Slowest relaxation of a stirred mixture of 2 species

N particles react by
2A ⇌ A + B, k = 3 forward, 6 back
2A ⇌ 2B, k = 1 forward, 4 back
A + B ⇌ 2B, k = 2 forward, 4 back
at rates k·nn′/N, or k·n(n − 1)/N for like reactants. Bound the master equation's least nonzero decay rate Δ, over all compositions, as N → ∞.

All bounds are rounded outwards (lower ones down, upper ones up). The percentage width comes from the printed bounds.

Write dp/dt = −Hp/N. Detailed balance holds at A:B = 2:1, so H is similar to a sum of positive terms hᵢⱼ, one for each pair of particles. Two particles: H = [[8,−6,−8], [−6,8,−8], [−2,−2,16]] on AA,AB,BB. So a pair term has norm 18.

Upper bounds. The fractions obey a′ = −5a² + 4ab + 12b², b′ = 5a² − 4ab − 12b². Near an equilibrium, linear observables are eigenfunctions up to an error of order 1/√N, so each nonzero eigenvalue x of the linearized dynamics is at least Δ. Its matrix is minus the Jacobian. For example, by composition A:B,
2:1 has [[16,−32], [−16,32]]/3, x(x − 16) = 0, so Δ ≤ 16.

Lower bounds. H² sums products of pair terms that coincide (≥ 0), share one particle (T) or are disjoint (R ≥ 0). If T + tR ≥ κH for n particles and some fixed t, averaging over the n-subsets of N particles gives T + tR(n − 3)/(N − 3) ≥ κH(N − 2)/(n − 2). For large N the left side is at most H², so Δ ≥ κ/(n − 2). For n = 3, κ is the least generalized eigenvalue away from the zero mode. On the class of connected states on which H acts:
AAA,AAB,ABB,BBB: H = [[24,−12,−8,0], [−18,24,−20,−24], [−6,−10,32,−24], [0,−2,−4,48]], T = [[492,−336,−64,480], [−504,692,−576,−816], [−48,−288,848,−1248], [60,−68,−208,1584]], 4κ³ − 319κ² + 8080κ − 63672 = 0, κ = 15.67
So Δ ≥ 15.6.
For n = 4, t = 1, κ is the least generalized eigenvalue away from the zero mode. On the class of connected states on which H acts:
AAAA,AAAB,AABB,ABBB,BBBB: H = [[48,−18,−8,0,0], [−36,48,−32,−24,0], [−12,−24,56,−42,−48], [0,−6,−14,72,−48], [0,0,−2,−6,96]], T + R = [[2352,−1296,−112,768,384], [−2592,3168,−2240,−1104,2688], [−168,−1680,3816,−3840,−4416], [384,−276,−1280,4992,−6528], [24,84,−184,−816,7872]], κ = 31.598
So Δ ≥ 15.7.

Lower bounds on Δ as n grows. Knabe's version uses only the n-particle gap ε and the pair term's norm, and the other columns are κ/(n − 2):
n | largest matrix | gap ε of H ≥ | Knabe (ε − 18)/(n − 2) | t = 0 | t = 1 | t = 100 | seconds
3 | 4 | 31.46 | 13.46 | 15.66 | 15.66 | 15.66 | 0.01
4 | 5 | 47.61 | 14.805 | 15.66 | 15.79 | 15.9950 | 0.01
5 | 6 | 63.66 | 15.22 | 15.66 | 15.85 | 15.9975 | 0.01
7 | 8 | 95.69 | 15.538 | 15.66 | 15.908 | 15.9987 | 0.01
10 | 11 | 143.7 | 15.7 | 15.66 | 15.940 | 15.9992 | 0.01
15 | 16 | 223.7 | 15.8 | 15.66 | 15.962 | 15.9995 | 0.01
25 | 26 | 383.7 | 15.9 | 15.66 | 15.978 | 15.9997 | 0.02

So 15.9997 ≤ Δ ≤ 16, a width of 0.0019% of the upper bound. A worst state (uncertified) at n = 25, t = 100 has mean composition 65:35%, against 67:33% for the best equilibrium above.